Onsager's bound for 52 ions in a round harmonic trap

52 classical point ions move in three dimensions: 10 of kind A (charge q = 1, stiffness s = 1), 30 of kind B (charge q = 1, stiffness s = 3) and 12 of kind C (charge q = 3, stiffness s = 6). A pair at distance r has the energy qq′/r, and the trap gives each particle qsρ²/2, where ρ is its distance from the centre. Enclose the lowest energy E₀.

Bounds are rounded outwards (lower ones down, upper ones up). Percentage gaps come from the printed bounds.

Onsager's idea is to smear each charge over a ball of radius a. By Newton's theorem that can only lower the repulsions, and it adds the self-energy 3q²/(5a). The result is a charged fluid, whose energy is convex in its density, so it can't lie below the fluid's equilibrium.

The fluid. A layer that encloses the charge y balances at ρ³ = y/s, and adds (3/2)(sy²)^(1/3) per unit charge, whose integral is 0.9(sy⁵)^(1/3). Stiffer kinds lie inside, with empty gaps between them.
kind | y | ρ | energy
C | 0 to 36 | 0 to 1.817 | 641.89
B | 36 to 66 | 2.289 to 2.802 | 889.65
A | 66 to 76 | 4.041 to 4.236 | 257.15
The total is 1788.69.

Smearing also raises a particle's trap energy by (3/10)qsa². The two costs are least at a³ = q/s, when the ball has the fluid's density, and then total 0.9q²/a. The table uses the unrounded a.
kind | a | cost each | cost in all
A | 1 | 0.9 | 9.00
B | 0.6934 | 1.29802 | 38.94
C | 0.7937 | 10.20536 | 122.46
Subtracting 170.40 gives E₀ ≥ 1618.2.

The best of 300 numerical descents gives 1618.2 ≤ E₀ ≤ 1631.8. Its particles lie at these ρ:
kind | fluid | crystal | 2a | median distance to the nearest particle of any kind
A | 4.04–4.24 | 10 at 4.07 | 2.00 | 2.25
B | 2.29–2.80 | 30 at 2.51–2.53 | 1.39 | 1.54
C | 0.00–1.82 | 12 at 1.26–1.28 | 1.59 | 1.34

Overlapping balls account for 2.2% of the gap (uncertified, from unrounded values): 30 CC pairs within 1.59, the closest at 1.34. The rest is the smeared crystal's energy above the fluid's. Relative to the correlation energy, 156.9, by which the crystal undercuts the 1788.69 of the fluid, the gap is 8.7%. Other shapes, each at its best size, do no better:
smearing | lower bound | gap
hollow spheres | 1609.7 | 14%
Gaussian clouds | 1612.5 | 12%
balls of one radius, 0.777 | 1617.1 | 9.4%

By the virial theorem the trap holds a third of E₀, so in any ground state its energy is between 539.4 and 544.0.